Casimir bounds for Mn₁₂ as a truncated tetrahedron

Sites 1, 2, 4, 5 are Mn²⁺ (s = 5/2); sites 3, 6…12 are Mn³⁺ (s = 2). H = Σ J Sᵢ·Sⱼ over 18 bonds (model values, cm⁻¹):
J = 20 on 3–9, 6–7, 6–12, 7–8, 8–9, 8–10, 9–10, 10–11, 11–12
J = 4 on 1–2, 2–4, 4–5
J = −4 on 1–11, 1–12, 2–3, 3–4, 5–6, 5–7
Bound E₀, the lowest of its 5.1×10⁸ energies, by splitting H into solvable pieces.

Bounds are rounded outwards (lower ones down, upper ones up). Gaps, the slack and its shares come from the printed numbers.

If H is a sum of pieces, E₀ is at least the sum of their lowest eigenvalues. S(A) sums the spins on the sites A, so S(A)² = Σ s(s+1) + 2Σ Sᵢ·Sⱼ. Two such spins of sizes a and b, coupled to c (written a ⊗ b → c), have S(A)·S(B) = [c(c+1) − a(a+1) − b(b+1)]/2. Images are under (1 5)(2 4)(6 12)(7 11)(8 10).

Minimizing each bond, E₀ ≥ −3×4×(5/2)×(5/2 + 1) − 6×4×2×(5/2) − 9×20×2×(2 + 1) = −1305. That would need S₈·S(7,9,10) = −3×6 = −18, below its minimum −14.

A star is a site with some of its neighbours. A linear program shares the couplings among stars:
  10 S₈·S(7,9,10) ≥ −10×2×(6 + 1) = −140; likewise S₁₀·S(8,9,11)
  2 S₂·S(1,4) ≥ −2×(5/2)×(5 + 1) = −30; likewise S₄·S(2,5)
  10 S₆·S(7,12) ≥ −10×2×(4 + 1) = −100; likewise S₁₂·S(6,11)
  10 S₇·S(6,8) ≥ −10×2×(4 + 1) = −100; likewise S₁₁·S(10,12)
  10 S₉·S(3,8) ≥ −10×2×(4 + 1) = −100; likewise S₉·S(3,10)
  2 S₁·S₂ ≥ −2×(5/2)×(5/2 + 1) = −17.5; likewise S₄·S₅
  −4 S₁·S₁₁ ≥ −4×(5/2)×2 = −20; likewise S₅·S₇
  −4 S₁·S₁₂ ≥ −4×(5/2)×2 = −20; likewise S₅·S₆
  −4 S₂·S₃ ≥ −4×(5/2)×2 = −20; likewise S₃·S₄
Pairs in several pieces get their full J: 2×2 = 4 on 1–2, 2–4; 2×10 = 20 on 3–9, 6–7, 6–12, 7–8, 8–9, 8–10 (and pairs equivalent by symmetry). So E₀ ≥ −2×140 − 2×30 − 2×100 − 2×100 − 2×100 − 2×17.5 − 2×20 − 2×20 − 2×20 = −1095. No weights do better: ⟨Sᵢ·Sⱼ⟩ = −8.75 on 1–2, 4–5; 5 on 1–11, 1–12, 2–3, 3–4, 5–6, 5–7; −6.25 on 2–4; −6 on 3–9, 6–7, 8–10, 11–12; −4 on 6–12, 7–8, 8–9, 9–10, 10–11 obeys all such inequalities at this energy. But it makes S(8,9,10)² = 18 + 2×(−2×4 − 6) = −10, below its minimum 0.

Adding triangles:
  2 S₂·S(1,4) ≥ −2×(5/2)×(5 + 1) = −30; likewise S₄·S(2,5)
  20 S₇·S(6,8) ≥ −20×2×(4 + 1) = −200; likewise S₁₁·S(10,12)
  10 S(8,9,10)² ≥ 0
  2 S₁·S₂ ≥ −2×(5/2)×(5/2 + 1) = −17.5; likewise S₄·S₅
  −4 S₁·S₁₁ ≥ −4×(5/2)×2 = −20; likewise S₅·S₇
  −4 S₁·S₁₂ ≥ −4×(5/2)×2 = −20; likewise S₅·S₆
  −4 S₂·S₃ ≥ −4×(5/2)×2 = −20; likewise S₃·S₄
  20 S₃·S₉ ≥ −20×2×(2 + 1) = −120
  20 S₆·S₁₂ ≥ −20×2×(2 + 1) = −120
Pairs in several pieces get their full J: 2×2 = 4 on 1–2, 2–4 (and pairs equivalent by symmetry). Subtract the squares' s(s+1) terms, 30×6 = 180. So E₀ ≥ −2×30 − 2×200 − 2×17.5 − 2×20 − 2×20 − 2×20 − 120 − 120 − 180 = −1035.

S(A)², S(B)² and S(A)·S(B) commute, so mixed pieces are solvable too, bonded or not:
  S(3,7,11)·S(8,9,10) + 2.6 S(3,7,11)² + 0.1 S(8,9,10)² is least at 0 ⊗ 0 → 0: 0 + 2.6×0 + 0.1×0 = 0
  −5.2 S(3,9)·S(7,8) + 2.15 S(3,9)² + 2.2 S(7,8)² is least at 0 ⊗ 0 → 0: −5.2×0 + 2.15×0 + 2.2×0 = 0 [2 images]
  −5.2 S(7,8)·S(10,11) + 2.1 S(7,8)² + 2.1 S(10,11)² is least at 0 ⊗ 0 → 0: −5.2×0 + 2.1×0 + 2.1×0 = 0
  10.4 S₈·S(7,9,10) + 2.1 S(7,9,10)² is least at 2 ⊗ 4 → 2: 10.4×(−10) + 2.1×20 = −62 [2 images]
  10.4 S₉·S(3,8,10) + 2.1 S(3,8,10)² is least at 2 ⊗ 4 → 2: 10.4×(−10) + 2.1×20 = −62
  −4 S₁·S(11,12) + 5 S(11,12)² is least at 5/2 ⊗ 1 → 7/2: −4×2.5 + 5×2 = 0 [2 images]
  −4 S₃·S(2,4) + 2 S(2,4)² is least at 2 ⊗ 2 → 4: −4×4 + 2×6 = −4
  10 S₆·S(7,12) ≥ −10×2×(4 + 1) = −100; likewise S₁₂·S(6,11)
  4 S₁·S₂ ≥ −4×(5/2)×(5/2 + 1) = −35; likewise S₄·S₅
Pairs in several pieces get their full J: 5.2 − 5.2 = 0 on 3–7, 7–11; 4.2 + 1 − 5.2 = 0 on 3–8, 7–9, 7–10; 10.4 + 2×4.3 + 1 = 20 on 3–9; 2×10 = 20 on 6–7, 6–12; 10.4 + 4.4 + 4.2 + 1 = 20 on 7–8; 2×10.4 + 4.2 + 0.2 − 5.2 = 20 on 8–9, 8–10 (and pairs equivalent by symmetry). Subtract the squares' s(s+1) terms, 72.8×6 + 4×8.75 = 471.8. So E₀ ≥ −2×62 − 62 − 4 − 2×100 − 2×35 − 471.8 = −931.8.

Any state's mean energy bounds E₀ from above. A collinear state with 2, 3, 5, 6, 8, 11 down frustrates 1–11, 3–4, 5–7, 9–10 and gives −8×80 − 3×25 − 3×20 + 3×20 + 80 = −635. In a coupled state Sᵢ acts as gᵢS(A) (projection theorem), with g = 1 at first. Joining A to B adds the energy K times the product S(A)·S(B), where K = Σ J gᵢgⱼ over the bonds between them:
  Align S(1,4) to 5: g = 1/2.
  Align S(2,5) to 5: g = 1/2.
  Align S(6,8) to 4: g = 1/2.
  Align S(10,12) to 4: g = 1/2.
  S(1,4) with S(2,5), 5 ⊗ 5 → 0: product (0 − 30 − 30)/2 = −30, K = 3×4×(1/2)×(1/2) = 3, energy −90.
  S(10,12) with S₁₁, 4 ⊗ 2 → 2: product (6 − 20 − 6)/2 = −10, K = 2×20×(1/2) = 20, energy −200; g scales by (20 − 10)/6 = 5/3 and −2/3.
  S(6,8) with S₇, 4 ⊗ 2 → 2: product (6 − 20 − 6)/2 = −10, K = 2×20×(1/2) = 20, energy −200; g scales by (20 − 10)/6 = 5/3 and −2/3.
  S(6,7,8) with S(10,11,12), 2 ⊗ 2 → 1: product (2 − 6 − 6)/2 = −5, K = 2×20×(5/6)×(5/6) = 250/9, energy −1250/9; g scales by 1/2 and 1/2.
  S₃ with S(6,7,8,10,11,12), 2 ⊗ 1 → 3: product (12 − 6 − 2)/2 = 2, K = 0, energy 0; g scales by (6 + 2)/12 = 2/3 and 1/3.
  S(3,6,7,8,10,11,12) with S₉, 3 ⊗ 2 → 1: product (2 − 12 − 6)/2 = −8, K = 20×(2/3) + 2×20×(5/36) = 170/9, energy −1360/9.
So E₀ ≤ −90 − 2×200 − 1250/9 − 1360/9 = −780, with S = 1 carried by S(3,6…12).

method | certified E₀ | relative gap to −825.84
18 bonds | ≥ −1305.00 | 58%
+ 48 stars | ≥ −1095.00 | 33%
+ 4 triangles | ≥ −1035.00 | 25%
14 pieces as above | ≥ −931.80 | 13%
best mixed pieces found on pairs, ≤ 6 connected sites, stars or bicliques (0.9 s) | ≥ −922.49 | 12%
SDP, ⟨O†O⟩ ≥ 0 for O linear in the spins (36 moments, <0.1 s) | ≥ −1017.82 | 23%
SDP, O quadratic (1167 moments, 1 s) | ≥ −841.93 | 1.9%
collinear | ≤ −635.00 | 23%
coupled | ≤ −780.00 | 5.6%
matrix-product state (80 multiplets kept, S = 0, 3 s) | ≤ −825.84 | 0

Uncertified ⟨Sᵢ·Sⱼ⟩, averaged over images, in the matrix-product state (coupled state in brackets): −7.85 (−7.50) on 1–2, −0.43 (0.00) on 1–11, 1.42 (0.00) on 1–12, 1.52 (0.00) on 2–3, −5.36 (−7.50) on 2–4, −5.19 (−5.33) on 3–9, −4.70 (−5.00) on 6–7, −4.75 (−3.47) on 6–12, −4.83 (−5.00) on 7–8, −2.09 (−1.11) on 8–9, −2.88 (−3.47) on 8–10. The last split's slack, −825.84 + 931.8 = 105.96, divides among its pieces by how far their means in that state (from unrounded correlations) exceed their minima:
piece | mean | minimum | share with images
−5.2 S(3,9)·S(7,8) + 2.15 S(3,9)² + 2.2 S(7,8)² | 10.7 | 0 | 20%
−4 S₁·S(11,12) + 5 S(11,12)² | 9.0 | 0 | 17%
S(3,7,11)·S(8,9,10) + 2.6 S(3,7,11)² + 0.1 S(8,9,10)² | 15.7 | 0 | 15%
−5.2 S(7,8)·S(10,11) + 2.1 S(7,8)² + 2.1 S(10,11)² | 13 | 0 | 12%
10 S₆·S(7,12) | −94.6 | −100 | 10%
10.4 S₈·S(7,9,10) + 2.1 S(7,9,10)² | −57.0 | −62 | 9%
4 S₁·S₂ | −31.4 | −35 | 7%
−4 S₃·S(2,4) + 2 S(2,4)² | 1.4 | −4 | 5%
10.4 S₉·S(3,8,10) + 2.1 S(3,8,10)² | −57.7 | −62 | 4%
Rounding makes the shares total 99%.